Band bottom of a centred rectangular array of antidots with plane group c2mm

A particle in the infinite continuum has H = −∇²/(4π²) + V. The cell is spanned by perpendicular vectors of lengths 1 and 1.25, with the extra translation (1/2, 1/2). With centres in fractional coordinates, V = 8 in discs of radius 0.14 centred at (0.2, 0) and (0.3, 1/2); and V = 0 elsewhere. Bound its least energy E₀.

Bounds are rounded outwards (lower ones down, upper ones up), and each term in a sum's upper bound is rounded up. Percentage widths come from the printed numbers.

The discs fill f = 4×π×0.14²/1.25 ≈ 0.19704 of the cell. So ⟨V⟩ ≈ 1.5763, its variance is σ² ≈ 10.126, and 0 ≤ E₀ ≤ 1.577. Wave vectors are listed in the reciprocal basis, so exp(2πi G·r) is periodic for integers G = (h, j) with h + j even, and |G|² = h² + 0.64j². The ground state is periodic, and every wave but the constant has kinetic energy t = |G|² ≥ 1.64. Temple's bound is ⟨V⟩ − σ²/(1.64 − ⟨V⟩) ≥ −158, no better than min V. Capping all those t at 1.64 lowers H to 1.64 + V minus 1.64 times the projector on the constant. So E is a lower bound if 1.64 + V − E is positive, with harmonic mean at least 1.64. At E = 0.276 that mean is 1/(0.19704/9.364 + 0.80296/1.364) ≈ 1.6401.

The Fourier coefficients are V(G) = V f F S, where F = 2J₁(x)/x at x = 2π|G| × radius, and S is the mean of exp(−2πi G·r) over the centres. Let w sum |V(G)|² over a set of equivalent G, so that by Parseval the w total σ². Off the constant, H ≥ t, so by the Schur complement any E below 1.64 with Σ w/(t − E) ≤ ⟨V⟩ − E is a lower bound. Try E = −0.516, with F and w calculated from unrounded values:

G | count | t | x | F | S | w | w/(t + 0.516) ≤
(1, 1) | 4 | 1.64 | 1.13 | 0.850 | 0.309 | 0.6850 | 0.3178
(0, 2) | 2 | 2.56 | 1.41 | 0.772 | 1 | 2.9618 | 0.9629
(2, 0) | 2 | 4 | 1.76 | 0.660 | −0.809 | 1.4165 | 0.3137
(2, 2) | 4 | 6.56 | 2.25 | 0.486 | −0.809 | 1.539 | 0.2175
(1, 3) | 4 | 6.76 | 2.29 | 0.474 | 0.309 | 0.2133 | 0.0294
(3, 1) | 4 | 9.64 | 2.73 | 0.316 | −0.809 | 0.6508 | 0.0641
(0, 4) | 2 | 10.24 | 2.81 | 0.288 | 1 | 0.411 | 0.0383
(2, 4) | 4 | 14.24 | 3.32 | 0.128 | −0.809 | 0.107 | 0.0073

The remaining 2.1416, or 21% of σ², has t ≥ 14.76 and adds at most 0.1402. The total, 2.0912, is under ⟨V⟩ − E ≥ 2.0923, so E₀ ≥ −0.516, which is worse than 0.276, and even than min V.

Now keep all waves below t = Λ, and write [g] for a function's matrix in them. Schur's bound subtracts ([V²] − [V]²)/(Λ − E) from [V]. Capping the kinetic energy at Λ replaces [V] by [1/(Λ + V − E)]⁻¹ − Λ + E, since a positive g is at least [1/g]⁻¹. Either way, E is a lower bound if t plus that matrix has no eigenvalue below E.

waves | Λ | Ritz (upper) | Schur | capped | width/(⟨V⟩ − E₀) | time
1 | 1.64 | 1.58 | −1.58 | 0.27 | 131% | 3 ms
9 | 6.56 | 0.63 | 0.42 | 0.51 | 12% | 3 ms
23 | 14.2 | 0.593 | 0.534 | 0.552 | 4.1% | 3 ms
67 | 36 | 0.584 | 0.571 | 0.572 | 1.2% | 7 ms
199 | 102 | 0.5808 | 0.5781 | 0.5782 | 0.26% | 42 ms
593 | 306 | 0.58009 | 0.57957 | 0.57957 | 0.052% | 0.5 s

So 0.57957 ≤ E₀ ≤ 0.58009. From 67 waves on, the width falls about as Λ^−1.5. The Ritz state has kinetic energy 0.37, and 2.6% of its weight in the discs, which fill 20%.

Second-order perturbation theory has Σw/t ≈ 0.4177 + 1.1570 + 0.3541 + 0.2346 + 0.0316 + 0.0675 + 0.0401 + 0.0075, plus at most 0.1451. Its energy, in [−0.879, −0.733], is provably too low.

At other strengths:

V scaled by | ⟨V⟩ | capped, one wave | E₀ from 199 waves
−1 | −1.576 | −6.744 | [−4.540, −4.525]
0.25 | 0.394 | 0.187 | [0.2805, 0.2810]
1 | 1.576 | 0.276 | [0.5782, 0.5808]
4 | 6.305 | 0.310 | [0.804, 0.817]